A moment bootstrap for the t–J model on the fluorite net at n = 4/9

Spin-½ electrons move on an infinite three-dimensional lattice with sites A, B and C in each cell, and the operators c are projected so that no site is doubly occupied. Each cell's bonds, with the far end's cell offset in brackets, are A–B, A–C, A–C(1,0,0), B–A(1,0,0), A–C(0,1,0), B–A(0,1,0), A–C(0,0,1), B–A(0,0,1). Coordination numbers are 8 for A, and 4 for B and C.

  H = Σ_bonds [−t T_ij + J(S_i·S_j − (1/4) n_i n_j)],

with T_ij = Σ_σ (c†_iσ c_jσ + h.c.), n_i = n_i↑ + n_i↓ and S_i the spin at i. Here t = 1 and J = 1. There are n = 4/9 electrons per site, or 4/3 per cell, and e is the ground-state energy per site. Which families of operators raise the lower bound on e most?

Bounds on e are rounded outwards (lower ones down, upper ones up). Gaps and percentages come from the rounded bounds.

For any operators O_a, the matrix ⟨O_a† O_b⟩ is positive semidefinite. The expectation values (moments) of a ground state averaged over the symmetries of H obey this. So the least energy of all symmetric moments that do, and that have the given density, is a lower bound, which a sum of squares certifies. Sites are named by position, so B100 is site B of cell (1,0,0). The equations of motion
  [c↑(A111), H] = −[c↑(B011) + c↑(B101) + c↑(B110) + c↑(B111) + c↑(C111) + c↑(C112) + c↑(C121) + c↑(C211)] − 0.25 [n(B011) + n(B101) + n(B110) + n(B111) + n(C111) + n(C112) + n(C121) + n(C211)] c↑(A111) + 0.5([S(B011) + S(B101) + S(B110) + S(B111) + S(C111) + S(C112) + S(C121) + S(C211)]·σ c(A111))↑ + 0.5 n(A111) [c↑(B011) + c↑(B101) + c↑(B110) + c↑(B111) + c↑(C111) + c↑(C112) + c↑(C121) + c↑(C211)] − (S(A111)·σ [c(B011) + c(B101) + c(B110) + c(B111) + c(C111) + c(C112) + c(C121) + c(C211)])↑,
  [c↑(B000), H] = −[c↑(A000) + c↑(A001) + c↑(A010) + c↑(A100)] − 0.25 [n(A000) + n(A001) + n(A010) + n(A100)] c↑(B000) + 0.5([S(A000) + S(A001) + S(A010) + S(A100)]·σ c(B000))↑ + 0.5 n(B000) [c↑(A000) + c↑(A001) + c↑(A010) + c↑(A100)] − (S(B000)·σ [c(A000) + c(A001) + c(A010) + c(A100)])↑
suggest which O to try, with σ the Pauli matrices.

Positive density matrices on single bonds, kept throughout, give e ≥ −2.5142. At that optimum the amplitudes g = ⟨c†_i↑ c_j↑⟩ around site A have Σg² = 8 × 0.2357² ≈ 0.444, above Pauli's limit ⟨n↑⟩(1 − ⟨n↑⟩) = 0.333 × 0.667 ≈ 0.222. Operators are taken from windows: those of radius 0 to 2, counted in bonds, around the sites A000 B000 A001 C001 hold 4, 20 and 52 sites. Taking as O every c_i and c†_i in the largest window gives −1.8720. That optimum has Σg² = 8 × 0.122² ≈ 0.119. The site is empty, spin up or spin down with probabilities 0.425, 0.2875 and 0.2875, and Cauchy–Schwarz limits Σg² to 0.425 × 0.2875 ≈ 0.122. With windows of radius 0, 1 and 2 this bound is −2.2517, −1.8996 and −1.8720.

Upper bounds come from trial states. Uncorrelated sites, filled at random, have energy −32/243. A Fermi sea with one fixed spin direction on each site in a doubled cell (a net spin of 0.09 per site, densities that differ by up to 0.64 on equivalent sites) gives e ≤ −0.8604. Separate rods holding 2/3 of the bonds, in matrix-product states of bond dimension 120, give e ≤ −0.9935. A gap is the distance from a lower bound to −0.9935, relative to the energy −32/243 + 0.9935 ≈ 0.8618 gained over the uncorrelated sites.

Each round now tries every remaining family and keeps the best. One-site operators fill the window of radius 2, and the others that of radius 1, which has 28 bonds. Here a pair i, j is a bond; l is two bonds from i; ñ_i = n_i − 2/3. Adjoints and all spin components are included. The 5-site ρ is the density matrix of the sites A000 B000 A001 C001 A010. Trials above a size limit were skipped. Each entry is the rise of the rounded lower bound, in percent of the distance 0.8785 from −1.8720 to the upper bound, and 0 stands for anything under 0.05.
family | new moments at first | round 1 | round 2 | round 3
{n_i, S_i, c†_i c_j} | 231 | 11.9 | 3.0 | 1.0
c_i c_j | 48 | 0 | 0 | 0
ñ_i c_j | 153 | 13.9 | 3.8 | 2.1
S_i c_j | 222 | 52.1 | kept | kept
S_i S_j | 67 | 7.2 | 0 | 0
ñ_i ñ_j | 28 | 0 | 0 | 0
c†_i c_l | 518 | 0 | 0 | 0
S_i c_l | 1084 | 0.3 | not tried | not tried
5-site ρ | 278 | 32.0 | 3.9 | kept
Most of what 5-site ρ offered in round 1 is also supplied by S_i c_j. Most of what ñ_i c_j offered in round 1 is also supplied by S_i c_j.

In the ladder each row adds to those above it. The last columns are some uncertified means at one optimum. Sums and limits use their unrounded values.
added | moments | largest matrix | seconds for this solve alone | lower bound | gap | T_ij | S_i·S_j | n_i n_j | Σg² | its Cauchy–Schwarz limit
bonds only | 5 | 2 | <0.1 | −2.5142 | 176% | 0.943 | 0.000 | 0.000 | 0.444 | 0.111
c_i | 38 | 52 | <0.1 | −1.8720 | 102% | 0.488 | −0.161 | 0.214 | 0.119 | 0.122
S_i c_j | 260 | 108 | 0.7 | −1.4143 | 49% | 0.374 | −0.092 | 0.258 | 0.070 | 0.124
5-site ρ | 512 | 108 | 1 | −1.3800 | 45% | 0.382 | −0.078 | 0.231 | 0.073 | 0.124
ñ_i c_j | 742 | 164 | 3 | −1.3619 | 43% | 0.383 | −0.076 | 0.208 | 0.073 | 0.124

From the bound −1.3619 after round 3, leaving out c_i costs 0.3126; S_i c_j costs 0.1363; 5-site ρ costs 0.0189; ñ_i c_j costs 0.0181.

The gap 0.3684 of the best bound splits among the terms of H by the difference of their uncertified means:
term | coefficient per site | mean in the bound | in the best trial state | part of the gap
T_ij | −8/3 | 0.3832 | 0.2872 | 0.256
S_i·S_j | 8/3 | −0.0755 | −0.0367 | 0.103
n_i n_j | −2/3 | 0.2079 | 0.1948 | 0.009

Result: −1.3619 ≤ e ≤ −0.9935, a gap of 43%. The best mean-field energy found, −0.8604, is too high by 0.1331 to 0.5015.